Casimir bounds for a Heisenberg magnet on a graph of nine sites and nine bonds

Site i has spin sᵢ and spin vector Sᵢ (ħ = 1). Enclose the lowest eigenvalue E₀ of
  (a) H = S₁·S₂ + 3S₂·S₃ + 3S₂·S₄ + 3S₃·S₅ + 3S₄·S₆ + S₄·S₇ + 2S₅·S₈ + 3S₇·S₈ + 3S₈·S₉, with all spins 1/2
  (b) H = −S₁·S₂ + S₂·S₃ − S₂·S₄ + S₃·S₅ + 2S₄·S₆ − S₄·S₇ + 2S₅·S₈ + 2S₇·S₈ − S₈·S₉, with all spins 1/2
  (c) H = S₁·S₂ + 2S₂·S₃ + 2S₂·S₄ + 2S₃·S₅ + S₄·S₆ + S₄·S₇ + S₅·S₈ + S₇·S₈ + S₈·S₉, with all spins 1/2

Bounds are rounded outwards (lower ones down, upper ones up). Percentages come from the rounded numbers as printed.

(a) Giving each term its own lowest eigenvalue, E₀ ≥ −33/2. Larger blocks can do better, and the addition of angular momenta solves some of them.

If the spins of two groups of sites add up to p ≥ q, the scalar product of their spin vectors is at least −q(p + 1). Allowing stars (a site with some of its neighbours), write H as the sum of the left sides in
  S₃·S₅ ≥ −(1/2)·(3/2) = −3/4
  S₄·S₆ ≥ −3/4
  S₂·(S₁ + S₃ + S₄) ≥ −(1/2)·(5/2) = −5/4
  2S₃·(S₂ + S₅) ≥ −2·(1/2)·2 = −2
  S₄·(S₂ + S₆) ≥ −(1/2)·2 = −1
  S₄·(S₂ + S₆ + S₇) ≥ −5/4
  S₈·(S₇ + S₉) ≥ −1
  2S₈·(S₅ + S₇ + S₉) ≥ −2·(1/2)·(5/2) = −5/2
The shared terms add up: 1 + 2 = 3 for S₃·S₅, S₂·S₃, S₇·S₈, S₈·S₉; 1 + 1 + 1 = 3 for S₄·S₆, S₂·S₄. So E₀ ≥ −21/2 = −10.5.

For an upper bound, take −2a + 3b + 2c + 2d, where a = (1,2)(3,5)(4,6)(7,8), b = (1,2)(3,5)(4,6)(8,9), c = (1,5)(2,3)(4,6)(7,8), d = (1,6)(2,4)(3,5)(7,8) are products of singlets (↑↓ − ↓↑)/√2, with the free spin up. Between two of them, Sᵢ·Sⱼ is −3/4 or 3/4 times the overlap if their bonds link i to j in an odd or even number of steps, and otherwise 0. So
  ⟨a|H|a⟩ = (3/4)(−1 − 3 − 3 − 3) = −15/2
  ⟨a|b⟩ = −1/2, ⟨a|H|b⟩ = (−3/8)(−1 − 3 − 3 − 3 − 3) = 39/8
  ⟨a|c⟩ = −1/2, ⟨a|H|c⟩ = (−3/8)(−1 − 3 − 3 − 3 − 3) = 39/8
  ⟨a|d⟩ = −1/2, ⟨a|H|d⟩ = (−3/8)(−1 − 3 − 3 − 3 − 3) = 39/8
  ⟨b|H|b⟩ = (3/4)(−1 − 3 − 3 − 3) = −15/2
  ⟨b|c⟩ = 1/4, ⟨b|H|c⟩ = (3/16)(−1 − 3 − 3 − 3 − 3 − 3) = −3
  ⟨b|d⟩ = 1/4, ⟨b|H|d⟩ = (3/16)(−1 − 3 − 3 − 3 − 3 − 3) = −3
  ⟨c|H|c⟩ = (3/4)(−3 − 3 − 3) = −27/4
  ⟨c|d⟩ = 1/4, ⟨c|H|d⟩ = (3/16)(−1 − 3 − 3 − 3 − 3 − 3) = −3
  ⟨d|H|d⟩ = (3/4)(−3 − 3 − 3) = −27/4
and ⟨H⟩ = [4·(−15/2) − 12·(39/8) − 8·(39/8) − 8·(39/8) + 9·(−15/2) + 12·(−3) + 12·(−3) + 4·(−27/4) + 8·(−3) + 4·(−27/4)]/[4 − 12·(−1/2) − 8·(−1/2) − 8·(−1/2) + 9 + 12·(1/4) + 12·(1/4) + 4 + 8·(1/4) + 4] = −384/43 ≤ −8.9302.

Hence −10.5 ≤ E₀ ≤ −8.9302, a gap of 18% of the trial energy's depth below the spectrum's mean (at 0). Numerically (uncertified) E₀ ≈ −9.5322, so the lower bound has 62% of the slack.

(b) Term by term, E₀ ≥ −7.

Allowing stars, write H as the sum of the left sides in
  −S₁·S₂ ≥ −1/4
  −S₂·S₄ ≥ −1/4
  −S₄·S₇ ≥ −1/4
  −S₈·S₉ ≥ −1/4
  2S₄·S₆ ≥ −2·(1/2)·(3/2) = −3/2
  S₃·(S₂ + S₅) ≥ −1
  2S₈·(S₅ + S₇) ≥ −2
So E₀ ≥ −11/2 = −5.5.

For an upper bound, take 3a + 2b − 2c − 2d, where a = (1,9)(2,3)(4,6)(5,8), b = (1,9)(2,3)(4,6)(7,8), c = (2,9)(3,5)(4,6)(7,8), d = (1,7)(2,3)(4,6)(5,8). So
  ⟨a|H|a⟩ = (3/4)(−1 − 2 − 2) = −15/4
  ⟨a|b⟩ = 1/2, ⟨a|H|b⟩ = (3/8)(−1 − 2 − 2 − 2) = −21/8
  ⟨a|c⟩ = −1/8, ⟨a|H|c⟩ = (−3/32)(−1 − 1 − 1 − 2 − 2 − 2 − 1) = 15/16
  ⟨a|d⟩ = 1/2, ⟨a|H|d⟩ = (3/8)(−1 − 2 − 2) = −15/8
  ⟨b|H|b⟩ = (3/4)(−1 − 2 − 2) = −15/4
  ⟨b|c⟩ = −1/4, ⟨b|H|c⟩ = (−3/16)(−1 − 1 − 1 − 2 − 2) = 21/16
  ⟨b|d⟩ = 1/4, ⟨b|H|d⟩ = (3/16)(−1 − 2 − 2 − 2 + 1) = −9/8
  ⟨c|H|c⟩ = (3/4)(−1 − 2 − 2) = −15/4
  ⟨c|d⟩ = 1/8, ⟨c|H|d⟩ = (3/32)(1 − 1 − 1 − 2 − 2 − 2 − 1) = −3/4
  ⟨d|H|d⟩ = (3/4)(−1 − 2 − 2) = −15/4
and ⟨H⟩ = [9·(−15/4) + 12·(−21/8) − 12·(15/16) − 12·(−15/8) + 4·(−15/4) − 8·(21/16) − 8·(−9/8) + 4·(−15/4) + 8·(−3/4) + 4·(−15/4)]/[9 + 12·(1/2) − 12·(−1/8) − 12·(1/2) + 4 − 8·(−1/4) − 8·(1/4) + 4 + 8·(1/8) + 4] = −213/47 ≤ −4.5319.

Hence −5.5 ≤ E₀ ≤ −4.5319, a gap of 21% of the trial energy's depth below the spectrum's mean (at 0). Numerically E₀ ≈ −4.9113, so the lower bound has 61% of the slack.

(c) Term by term, E₀ ≥ −9.

Allowing stars, write H as the sum of the left sides in
  S₃·S₅ ≥ −(1/2)·(3/2) = −3/4
  S₂·(S₁ + S₃ + S₄) ≥ −(1/2)·(5/2) = −5/4
  S₃·(S₂ + S₅) ≥ −1
  S₄·(S₂ + S₆ + S₇) ≥ −5/4
  S₈·(S₅ + S₇ + S₉) ≥ −5/4
Here 1 + 1 = 2 for S₃·S₅, S₂·S₃, S₂·S₄. So E₀ ≥ −11/2 = −5.5.

For an upper bound, take −2a + 2b + c + d, where a = (1,2)(3,5)(4,6)(7,8), b = (1,6)(2,4)(3,5)(7,8), c = (1,6)(2,3)(4,7)(5,8), d = (1,5)(2,3)(4,6)(7,8). So
  ⟨a|H|a⟩ = (3/4)(−1 − 2 − 1 − 1) = −15/4
  ⟨a|b⟩ = −1/2, ⟨a|H|b⟩ = (−3/8)(−1 − 2 − 2 − 1 − 1) = 21/8
  ⟨a|c⟩ = −1/8, ⟨a|H|c⟩ = (−3/32)(−1 − 2 − 2 − 2 − 1 − 1 − 1 − 1) = 33/32
  ⟨a|d⟩ = −1/2, ⟨a|H|d⟩ = (−3/8)(−1 − 2 − 2 − 1 − 1) = 21/8
  ⟨b|H|b⟩ = (3/4)(−2 − 2 − 1) = −15/4
  ⟨b|c⟩ = 1/4, ⟨b|H|c⟩ = (3/16)(−2 − 2 − 2 − 1 − 1 − 1) = −27/16
  ⟨b|d⟩ = 1/4, ⟨b|H|d⟩ = (3/16)(−1 − 2 − 2 − 2 − 1 − 1) = −27/16
  ⟨c|H|c⟩ = (3/4)(−2 − 1 − 1) = −3
  ⟨c|d⟩ = 1/4, ⟨c|H|d⟩ = (3/16)(−2 − 1 − 1 − 1 − 1) = −9/8
  ⟨d|H|d⟩ = (3/4)(−2 − 1 − 1) = −3
and ⟨H⟩ = [4·(−15/4) − 8·(21/8) − 4·(33/32) − 4·(21/8) + 4·(−15/4) + 4·(−27/16) + 4·(−27/16) − 3 + 2·(−9/8) − 3]/[4 − 8·(−1/2) − 4·(−1/8) − 4·(−1/2) + 4 + 4·(1/4) + 4·(1/4) + 1 + 2·(1/4) + 1] = −699/152 ≤ −4.5986.

Hence −5.5 ≤ E₀ ≤ −4.5986, a gap of 20% of the trial energy's depth below the spectrum's mean (at 0). Numerically E₀ ≈ −5.0347, so the lower bound has 52% of the slack.